Model of an ion on sidebands of two modes with a Stark term and a cross-Kerr term: seventh level of a sector

A doublet (σz = ±1, σ₊ = σ₋† = |↑⟩⟨↓|) couples to untruncated oscillators a and b. In units of a's quantum,
H = a†a + b†b + σz + 0.5σz a†a + 0.1a†a b†b + 0.4(a²σ₊ + a†²σ₋) + 0.2(b†σ₊ + bσ₋).
Enclose the seventh-lowest eigenvalue E among the states that H connects to |0,1,↓⟩ (no quanta in a, one in b).

Bounds are rounded outwards (lower ones down, upper ones up). Gaps and percentage errors come from the printed numbers.

a²σ₊ annihilates |0,1,↓⟩, and b†σ₊ and a†²σ₋ alternately generate |0,1,↓⟩, |0,2,↑⟩, |2,2,↓⟩, |2,3,↑⟩, |4,3,↓⟩, …. In this chain d(n) = ⟨n|H|n⟩ and β(n) = ⟨n−1|H|n⟩², counting sites from 0.
|2j,j+1,↓⟩: d(2j) = 2j + (j+1) − 1 − 0.5(2j) + 0.1(2j)(j+1) = 0.2j² + 2.2j, β(2j) = 0.16(2j)(2j−1).
|2j,j+2,↑⟩: d(2j+1) = 2j + (j+2) + 1 + 0.5(2j) + 0.1(2j)(j+2) = 0.2j² + 4.4j + 3, β(2j+1) = 0.04(j+2).
Thus d = 0, 3, 2.4, 7.6, 5.2, 12.6, 8.4, 18, … and β = 0, 0.08, 0.32, 0.12, 1.92, 0.16, 4.8, 0.2, ….

For any weight q > 0, a link can lower the energy by at most qψ(n)² + (β/q)ψ(n−1)², by a completed square. So H ≥ diag R, with R(n) = d(n) − q(n) − β(n+1)/q(n+1) and q(0) = 0. For the tail, q(2j) = 0.125(2j) and q(2j+1) = 0.25(j+2) give
R(2j) = 0.2j² + 2.2j − 0.125(2j) − 0.16 = 0.2j² + 1.95j − 0.16,
R(2j+1) = 0.2j² + 4.4j + 3 − 0.25(j+2) − 1.28(2j+1) = 0.2j² + 1.59j + 1.22.
Beyond site 10, R(n) ≥ R(11) = 14.17 ≥ x = 10.747, so there the pivots of H − x, eliminated inwards by p(n) = d(n) − x − β(n+1)/p(n+1), are at least q(n). From q(11) = 1.75, rounding down:
p(10): 5.253 − 0.28/1.75 → 5.093
p(9): 13.053 − 14.4/5.093 → 10.225
p(8): 1.253 − 0.24/10.225 → 1.229
p(7): 7.253 − 8.96/1.229 → −0.038
p(6): −2.347 + 0.2/0.038 → 2.916
p(5): 1.853 − 4.8/2.916 → 0.206
p(4): −5.547 − 0.16/0.206 → −6.324
p(3): −3.147 + 1.92/6.324 → −2.844
p(2): −8.347 + 0.12/2.844 → −8.305
p(1): −7.747 + 0.32/8.305 → −7.709
p(0): −10.747 + 0.08/7.709 → −10.737
With six negative pivots, Sylvester's law of inertia allows at most six levels below x, so E ≥ 10.747.

Cutting the chain after site 10 can only raise each level (Ritz). At x = 10.749, rounding up:
p(10): 5.251 → 5.251
p(9): 13.051 − 14.4/5.251 → 10.309
p(8): 1.251 − 0.24/10.309 → 1.228
p(7): 7.251 − 8.96/1.228 → −0.045
p(6): −2.349 + 0.2/0.045 → 2.096
p(5): 1.851 − 4.8/2.096 → −0.439
p(4): −5.549 + 0.16/0.439 → −5.184
p(3): −3.149 + 1.92/5.184 → −2.778
p(2): −8.349 + 0.12/2.778 → −8.305
p(1): −7.749 + 0.32/8.305 → −7.71
p(0): −10.749 + 0.08/7.71 → −10.738
Seven are negative, so E < 10.749.

Likewise, with more digits and enough sites to converge, for levels 1 to 8:
level | uncoupled | lower | upper
1 | 0 | −0.0277 | −0.0276
2 | 2.4 | 2.0516 | 2.0517
3 | 3 | 3.3484 | 3.3485
4 | 5.2 | 4.5578 | 4.5579
5 | 7.6 | 7.4473 | 7.4474
6 | 8.4 | 8.2509 | 8.2510
7 | 12 | 10.7480 | 10.7481
8 | 12.6 | 13.5486 | 13.5487
Levels 5 and 6 stay at least 0.803 apart.

Levels 6 to 8 have the mean spacing D ≈ 2.65. Each row is a separate certificate, whose pivots keep more digits than the worked ones.
last site kept | lower (pivots) | upper (chain cut there) | gap/D | time
6 | 7.79 (tail) | 13.56 | 2.2 | 3 ms
7 | 9.13 | 13.55 | 1.7 | 3 ms
8 | 10.63 | 10.77 | 0.053 | 5 ms
9 | 10.64 | 10.76 | 0.045 | 3 ms
11 | 10.748049 | 10.748090 | 1.5e-5 | 3 ms
12 | 10.748087677 | 10.748087714 | 1.4e-8 | 3 ms
(tail): set by the least R further out.

The uncertified eigenvector's largest weights are 85% on |8,5,↓⟩ and 14% on |6,5,↑⟩, with ⟨a†a⟩ ≈ 7.71, ⟨b†b⟩ ≈ 5.00 and ⟨σz⟩ ≈ −0.706. Second-order perturbation theory about site 8 gives 12 − 8.96/6 − 0.24/11.8 ≈ 10.486, which is too low by 9.9% of D.